Bounds on Li₂H₂⁶⁺ (R × 5R/4 rectangle, R = 1.25 bohr) carried over from other molecules

Two electrons move in the continuum around fixed nuclei: Li(1), H(1), Li(2) and H(2) go round a rectangle, whose side Li(1)–H(1) is R and whose side H(1)–Li(2) is 5R/4, where R = 1.25. In atomic units Ĥ = h₁ + h₂ + 1/r₁₂, with h = −∇²/2 − 3/r_Li(1) − 1/r_H(1) − 3/r_Li(2) − 1/r_H(2). Energies omit the nuclear repulsion, 2·3/1.25 + 2·3/1.5625 + 1/2.001 + 9/2.001 ≈ 13.638. The point group is C2h, with Li(1) at (1.00, 0, 0), H(1) at (0.22, 0.98, 0), Li(2) at (−1.00, 0, 0) and H(2) at (−0.22, −0.98, 0). How well do certified results for other charges and sizes bound the energy E of its lowest singlet and triplet, with no new integral?

Bounds are rounded outwards (lower ones down, upper ones up), with L/κ and its weighted sum rounded down and the cost of missing charge up. Percentages come from the printed numbers.

Let another molecule have the certified lower bound L, and fit on some of these centres when enlarged κ times. Scaling gives κT − ΣZ/r + 1/r₁₂ ≥ L/κ with its charges Z, where T is the kinetic energy. Averaging over equivalent placings shares those charges out. From a library of solved molecules of comparable charge and size, a linear program picks some, with weights w that use no more repulsion than Ĥ has (Σw ≤ 1), and leave a share t = 1 − Σwκ ≥ 0 of T. If charges totalling z are missing once w is rounded down, they and tT are bounded like a hydrogenic atom, which costs z²/t for singlets and 5z²/(8t) for triplets. Then E is at least Σ wL/κ less that cost. Each row names a molecule, its charges and the centres that it is put on, and κ is the first two centres' distance here over that in the molecule (rounded up if irrational). The linear program is run with molecules of up to two, three and then four centres, and a run is left out if it closes under a tenth of the remaining gap to the direct upper bound below.

singlets of diatomics | L | κ | Z at Li(1) | Z at H(1) | L/κ | w
Li₂⁴⁺ (3, 3) on Li(1), Li(2) | −10.670 | 2.000976/3 ≈ 0.667 | 3 | 0 | −15.998 | 0.503
C₂¹⁰⁺ (6, 6) on Li(1), Li(2) | −44.857 | 2.000976/1.25 ≈ 1.60079 | 6 | 0 | −28.022 | 0.248
C₂¹⁰⁺ (6, 6) on H(1), H(2) | −44.857 | 2.000976/1.25 ≈ 1.60079 | 0 | 6 | −28.022 | 0.166
weighted sum |  | 0.99822806 | 2.997 | 0.996 | −19.6482 | 0.917

With z = 2·0.003 + 2·0.004 and t = 0.00177194, E ≥ −19.6482 − 0.1107 = −19.7589.

singlets of up to four centres | L | κ | Z at Li(1) | Z at H(1) | L/κ | w
C₂¹⁰⁺ (6, 6) on Li(1), Li(2) | −43.354 | 2.000976/1.5 ≈ 1.33399 | 6 | 0 | −32.500 | 0.249
He₂H₂⁴⁺ (2, 1, 2, 1) on Li(1), H(1), Li(2), H(2) | −7.878 | 1.25/1.5 = 5/6 | 2 | 1 | −9.454 | 0.498
He₄⁶⁺ (2, 2, 2, 2) on Li(1), H(1), Li(2), H(2) | −12.510 | 1.25/1.25 = 1 | 2 | 2 | −12.510 | 0.25
weighted sum |  | 0.99716351 | 2.99 | 0.998 | −15.9281 | 0.997

With z = 2·0.01 + 2·0.002 and t = 0.00283649, E ≥ −15.9281 − 0.2031 = −16.1312. From above, the library's best singlet trial function for this shape, that of He₂H₂⁴⁺ (2, 1, 2, 1) on Li(1), H(1), Li(2), H(2), with κ = 5/6, has T ≤ 3.358, 1/r₁₂ ≤ 0.571 and Σ1/r ≥ 2.267 at Li(1)/Li(2) and 1.367 at H(1)/H(2), so E ≤ 3.358/(5/6)² + (0.571 − 6·2.267 − 2·1.367)/(5/6) ≤ −14.082.

triplets of diatomics | L | κ | Z at Li(1) | Z at H(1) | L/κ | w
Li₂⁴⁺ (3, 3) on Li(1), Li(2) | −10.670 | 2.000976/3 ≈ 0.667 | 3 | 0 | −15.998 | 0.503
C₂¹⁰⁺ (6, 6) on Li(1), Li(2) | −44.837 | 2.000976/1.25 ≈ 1.60079 | 6 | 0 | −28.010 | 0.248
C₂¹⁰⁺ (6, 6) on H(1), H(2) | −44.837 | 2.000976/1.25 ≈ 1.60079 | 0 | 6 | −28.010 | 0.166
weighted sum |  | 0.99822806 | 2.997 | 0.996 | −19.6432 | 0.917

With z = 2·0.003 + 2·0.004 and t = 0.00177194, E ≥ −19.6432 − 0.0692 = −19.7124.

triplets of up to four centres | L | κ | Z at Li(1) | Z at H(1) | L/κ | w
Li₂⁴⁺ (3, 3) on Li(1), Li(2) | −10.670 | 2.000976/3 ≈ 0.667 | 3 | 0 | −15.998 | 0.286
C₂¹⁰⁺ (6, 6) on Li(1), Li(2) | −44.837 | 2.000976/1.25 ≈ 1.60079 | 6 | 0 | −28.010 | 0.178
He₂H₂⁴⁺ (2, 1, 2, 1) on Li(1), H(1), Li(2), H(2) | −7.730 | 1.25/1.5 = 5/6 | 2 | 1 | −9.276 | 0.069
He₄⁶⁺ (2, 2, 2, 2) on Li(1), H(1), Li(2), H(2) | −11.920 | 1.25/1.25 = 1 | 2 | 2 | −11.920 | 0.465
weighted sum |  | 0.99820262 | 2.994 | 0.999 | −15.7441 | 0.998

With z = 2·0.006 + 2·0.001 and t = 0.00179738, E ≥ −15.7441 − 0.0682 = −15.8123. From above, the library's best triplet trial function for this shape, that of He₂H₂⁴⁺ (2, 1, 2, 1) on Li(1), H(1), Li(2), H(2), with κ = 5/6, has T ≤ 4.056, 1/r₁₂ ≤ 0.462 and Σ1/r ≥ 2.414 at Li(1)/Li(2) and 1.294 at H(1)/H(2), so E ≤ 4.056/(5/6)² + (0.462 − 6·2.414 − 2·1.294)/(5/6) ≤ −14.091.

Solving this system directly shows the losses. In brackets is each bound's distance from the direct upper bound, relative to the ionization energy (the ion's ground energy, from a separate trial function, less this level's upper bound: −7.633 + 14.517 = 6.884 for ¹Ag, −7.633 + 14.455 = 6.822 for ³Bu):

spin | direct enclosure | direct, without electron repulsion | carried lower bounds | carried upper bound
singlet | [−14.5179425, −14.5178890] | −15.276 (11%) | −19.7589 (76%), −16.1312 (23%) | −14.082 (6.3%)
triplet | [−14.45511908, −14.45510923] | −15.006 (8.1%) | −19.7124 (77%), −15.8123 (20%) | −14.091 (5.3%)